Rydberg blockade on a 20-site patch of the Lieb lattice, at detuning Δ = 3

20 atoms sit on a square grid of spacing 1 (dots are empty):
  .  1  .  .
  2  3  4  .
  .  5  .  .
  6  7  8  9
  . 10  . 11
 12 13 14 15
  . 16  .  .
 17 18 19  .
  . 20  .  .
A radius of 1.6 blockades 38 pairs. No such pair may be doubly excited. In units of half the Rabi frequency, H = −Σ σˣᵢ − Δk on the allowed configurations, where k counts excited atoms and Δ = 3. Bound the lowest energy E₀.

Bounds, including those on Hψ/ψ, ⟨k⟩ and the cliques' levels, are rounded outwards (lower ones down, upper ones up). Widths come from the printed bounds.

Keeping the blockade only inside the cliques {1,2}, {3,4,5}, {6,7,10}, {8,9}, {11,14,15}, {12,13,16}, {17}, {18,19,20} enlarges the space, which can only lower the energy. Each clique is then a superatom whose drive grows as √size, with lowest level −(3 + √(9 + 4×3))/2 > −3.792, −(3 + √(9 + 4×2))/2 > −3.562 and −(3 + √(9 + 4×1))/2 > −3.303, so E₀ ≥ −5×3.792 − 2×3.562 − 3.303 = −29.387.

Off-diagonal elements are ≤ 0, so E₀ ≥ min Hψ/ψ for any ψ > 0 (Barta). The N(k) configurations with k excitations leave at most F(k) atoms free to be excited. Take ψ = 1.47ᵏ. Then Hψ/ψ (last column) is lowest for an excited set that leaves the most free:
k | N | such a set | its free atoms | F | −k/1.47 − 3k − 1.47F ≥
0 | 1 | {} | {1…20} | 20 | −29.4
1 | 20 | {9} | {1…7,10,12…20} | 17 | −28.68
2 | 152 | {2,4} | {6…20} | 15 | −29.42
3 | 559 | {2,4,6} | {8,9,11…20} | 12 | −28.69
4 | 1057 | {2,4,9,15} | {6,7,10,12,13,16…20} | 10 | −29.43
5 | 1023 | {2,4,6,8,15} | {12,13,16…20} | 7 | −28.7
6 | 493 | {2,4,6,12,17,19} | {8,9,11,14,15} | 5 | −29.44
7 | 110 | {2,4,6,8,12,17,19} | {14,15} | 2 | −28.71
8 | 9 | {2,4,6,8,12,14,17,19} | {} | 0 | −29.45
So this ψ gives E₀ ≥ −29.45. From above, ψ = 4.1ᵏ weights the rows by N×16.81ᵏ, mostly k = 5 (1.23%), k = 6 (9.96%), k = 7 (37.36%) and k = 8 (51.38%). The unrounded weights give ⟨k⟩ ≥ 7.387, so E₀ ≤ −(3 + 2/4.1)⟨k⟩ ≤ −25.76.

Now let ψ be any function of k. Barta gives E₀ ≥ −29.08 if every ratio r(k) = ψ(k+1)/ψ(k) has F(k)r(k) ≤ 29.08 − 3k − k/r(k−1). Rounding each down:
  r(0) = 29.08/20 → 1.454
  r(1) = (29.08 − 3 − 1/1.454)/17 → 1.493
  r(2) = (29.08 − 6 − 2/1.493)/15 → 1.449
  r(3) = (29.08 − 9 − 3/1.449)/12 → 1.5
  r(4) = (29.08 − 12 − 4/1.5)/10 → 1.441
  r(5) = (29.08 − 15 − 5/1.441)/7 → 1.515
  r(6) = (29.08 − 18 − 6/1.515)/5 → 1.423
  r(7) = (29.08 − 21 − 7/1.423)/2 → 1.58
and finally 29.08 − 24 − 8/1.58 ≈ 0.017 ≥ 0. This is a tridiagonal eigenproblem with squared off-diagonals (k+1)F(k) = 20, 34, 45, 48, 50, 42, 35, 16. Rayleigh's upper bound replaces F(k) by its mean (k+1)N(k+1)/N(k), giving 20, 2²×152/20 ≈ 30.4, 3²×559/152 ≈ 33.1, 4²×1057/559 ≈ 30.3, 5²×1023/1057 ≈ 24.2, 6²×493/1023 ≈ 17.3, 7²×110/493 ≈ 10.9, 8²×9/110 ≈ 5.24.

Or each excited atom brings its own factor:
atoms | neighbours | factor | true occupation ≈
9, 15 | 9: {8,11} | 1.77 | 0.65
1, 20 | 1: {2,3,4} | 0.85 | 0.001
2, 4, 17, 19 | 2: {1,3,5} | 2.43 | 0.91
6, 12 | 6: {5,7,10} | 1.66 | 0.65
3, 18 | 3: {1,2,4,5} | 0.26 | 0.001
7, 13 | 7: {5,6,8,10} | 1.57 | 0.22
11 | 11: {8,9,14,15} | 0.24 | 0.001
8, 14 | 8: {5,7,9,10,11} | 1.67 | 0.22
5, 16 | 5: {2,3,4,6,7,8} | 0.85 | <0.0001
10 | 10: {6,7,8,12,13,14} | 0.81 | 0.001
Of the 3424 configurations, none is worse than the first of these three:
  {3,7,11,13,18} excited, none free: −15 − 2/0.26 − 2/1.57 − 1/0.24 ≥ −28.133
  {3,11,18} excited, {6,7,10,12,13} free: −9 − 2/0.26 − 1/0.24 − 2×1.66 − 2×1.57 − 0.81 ≥ −28.129
  {2,4,7,11,13,18} excited, none free: −18 − 2/2.43 − 2/1.57 − 1/0.24 − 1/0.26 ≥ −28.110
So E₀ ≥ −28.133, against −29.45 with one factor.

Barta's and Rayleigh's bounds, each optimized separately, with parameters counted after symmetry and widths relative to the 3.1889 that driving provably gains below −24:
  ψ(k), from the two tridiagonal eigenvalues (8 parameters): [−29.0740, −25.7962], 103%
  a factor per excited atom (10 parameters): [−28.0493, −27.1451], 28%
  × a function of k (17 parameters, 0.1 s): [−27.8048, −27.1456], 21%
  × a factor per free atom (25 parameters, 0.5 s): [−27.2432, −27.1858], 1.8%
  × pair factors at distance 2 in the blockade graph (44 parameters, 1 s): [−27.2312, −27.1861], 1.4%
  eigenvector (all 3424 configurations): [−27.1890, −27.1889]

Eigenvectors also give E₀ ≥ −25.4161 at Δ = 2.75 and −28.9883 at 3.25. By concavity in Δ, the ground state's ⟨k⟩ lies between 4(27.1889 − 25.4161) = 7.0912 and 4(28.9883 − 27.1889) = 7.1976. So a measurement finds one of the 9 maximum independent sets with probability ≥ ⟨k⟩ − 7 ≥ 0.0912 (numerically 0.41).